Cutting an 11-site piece of the triangular lattice into fragments: lower bounds in the Hubbard model

The sites, with one orbital each, lie on a triangular grid:

   1       2   3
 4   5   6   7   8   9
      10      11

The 16 nearest-neighbour bonds are 2–3, 4–5–6–7–8–9, 1–4, 1–5, 2–6, 2–7, 3–7, 3–8, 5–10, 6–10, 7–11 and 8–11. The Hamiltonian is H = −t Σ hᵢⱼ + U Σ nᵢ↑nᵢ↓, where hᵢⱼ = Σσ (c†ᵢσ cⱼσ + h.c.) hops along a bond. Here t = −1 and U = 8, so energies are in units of |t|.

We bound E₀, the lowest energy of this finite lattice model with 12 electrons, using interacting pieces of at most six sites.

Bounds are rounded outwards (lower ones down, upper ones up). Gaps and percentages come from the printed numbers.

From above, the best determinant found, with Sᶻ = 1, gives 2.926 and a Lanczos vector of spin 1 over 213,444 determinants gives E₀ ≤ 1.212, with a hopping energy of −9.90. For a lower bound, put xᵢ = nᵢ − 1 and qᵢ = xᵢ²/2. Since Σxᵢ = 1, the on-site terms equal 8Σqᵢ + 4, and any multiple μ(Σxᵢ − 1) can be subtracted. If H is cut into pieces, E₀ is at least the sum of their lowest eigenvalues, each taken over all electron numbers N and spins S (Anderson's bound).

Start with the bonds. Each term is shared equally among those of the 16 pieces that contain it. Here μ = 3.6, which leaves a constant of 7.6. Like pieces share a row.

piece | how many | N, S | energy ≥
h₁₄ + 4(q₁ + q₄) − 1.8(x₁ + x₄) | 1 | 2, 0 | −0.829
h₁₅ + 4q₁ + 2q₅ − 1.8x₁ − 0.9x₅ | 5 | 2, 0 | −1.042
h₂₃ + (8/3)(q₂ + q₃) − 1.2(x₂ + x₃) | 1 | 2, 0 | −1.071
h₂₆ + (8/3)q₂ + 2q₆ − 1.2x₂ − 0.9x₆ | 2 | 2, 0 | −1.156
h₂₇ + (8/3)q₂ + 1.6q₇ − 1.2x₂ − 0.72x₇ | 2 | 2, 0 | −1.219
h₅₆ + 2(q₅ + q₆) − 0.9(x₅ + x₆) | 1 | 2, 0 | −1.237
h₆₇ + 2q₆ + 1.6q₇ − 0.9x₆ − 0.72x₇ | 2 | 2, 0 | −1.297
h₇,₁₁ + 1.6q₇ + 4q₁₁ − 0.72x₇ − 1.8x₁₁ | 1 | 2, 0 | −1.109
h₈₉ + 2q₈ + 8q₉ − 0.9x₈ − 3.6x₉ | 1 | 2, 0 | −0.866

So E₀ ≥ 7.6 − 0.829 − 5×1.042 − 1.071 − 2×1.156 − 2×1.219 − 1.237 − 2×1.297 − 1.109 − 0.866 = −10.066. The pieces' ground states disagree: ⟨q₈⟩ is 0.092 in {8, 9} but 0.148 in {7, 8} (the symmetry-averaged trial state has 0.086). Moving a little of a term to the piece where it contributes the higher energy raises the sum.

The next table tunes the shares, then adds a free-electron piece that spans the whole graph (its minimum is −Σ|one-electron levels|), and then lets overlapping pieces trade terms Sᵢ·Sⱼ, xᵢxⱼ and longer hops that cancel in the sum. Each entry has its own tuned μ. A piece that lies inside a larger one is dropped.

pieces | how many | sites in each | equal | tuned | free piece | trades | gap/hopping energy | seconds
bonds | 16 | 2 | −9.984 | −9.727 | −4.783 | −4.783 | 61% | 1.1
stars (a site and its neighbours) | 4 | 5–6 | −0.209 | 0.756 | 0.756 | 0.812 | 4.0% | 5.8
connected triples | 26 | 3 | −4.946 | −1.468 | −1.367 | −1.175 | 24% | 7.6
connected sets of four | 38 | 4 | −3.726 | −0.035 | −0.035 | 0.084 | 11% | 50

For the stars, the three steps remove 68%, 0% and 4% of the equal shares' gap.

Here is a whole certificate on the stars, with the shares from the column “tuned” rounded. Here μ = 1.33, which leaves a constant of 5.33. A piece's slack is its mean in the trial state less its bound.

piece | copies | N, S | energy ≥ | slack
h₁₄ + h₁₅ + h₄₅ + 0.53h₅₆ + 0.71h₅,₁₀ + 0.46h₆,₁₀ + 8(q₁ + q₄) + 6.7q₅ + 1.98q₆ + 4.9q₁₀ − 1.33(x₁ + x₄) − 1.18x₅ − 0.18x₆ − 0.85x₁₀ | 1 | 6, 0 | −1.264 | 0.043
h₂₃ + 0.7h₂₆ + 1.03h₂₇ + 0.88h₃₇ + 0.52(h₃₈ + h₇₈) + 0.74h₆₇ + 0.71h₇,₁₁ + 0.31h₈,₁₁ + 7.5q₂ + 6.96q₃ + 2.19q₆ + 6.93q₇ + 1.94q₈ + 4.43q₁₁ − 1.23x₂ − 1.07x₃ − 0.34x₆ − 1.16x₇ − 0.06x₈ − 0.68x₁₁ | 1 | 6, 0 | −1.712 | 0.214
0.3h₂₆ − 0.03h₂₇ + 0.47h₅₆ + 0.29h₅,₁₀ + 0.26h₆₇ + 0.54h₆,₁₀ + 0.5q₂ + 1.3q₅ + 3.83q₆ + 0.28q₇ + 3.1q₁₀ − 0.1x₂ − 0.15x₅ − 0.81x₆ − 0.06x₇ − 0.48x₁₀ | 1 | 6, 0 | −0.644 | 0.105
0.12h₃₇ + 0.48(h₃₈ + h₇₈) + 0.29h₇,₁₁ + h₈₉ + 0.69h₈,₁₁ + 1.04q₃ + 0.79q₇ + 6.06q₈ + 8q₉ + 3.57q₁₁ − 0.26x₃ − 0.11x₇ − 1.27x₈ − 1.33x₉ − 0.65x₁₁ | 1 | 5, 1/2 | −0.962 | 0.102

So E₀ ≥ 5.33 − 1.264 − 1.712 − 0.644 − 0.962 = 0.748. The slacks add up to 0.464, which is this certificate's gap, and 46% of that lies in the piece on {2, 3, 6, 7, 8, 11}. The best entry in the table of all the cuts gives 0.812 ≤ E₀ ≤ 1.212.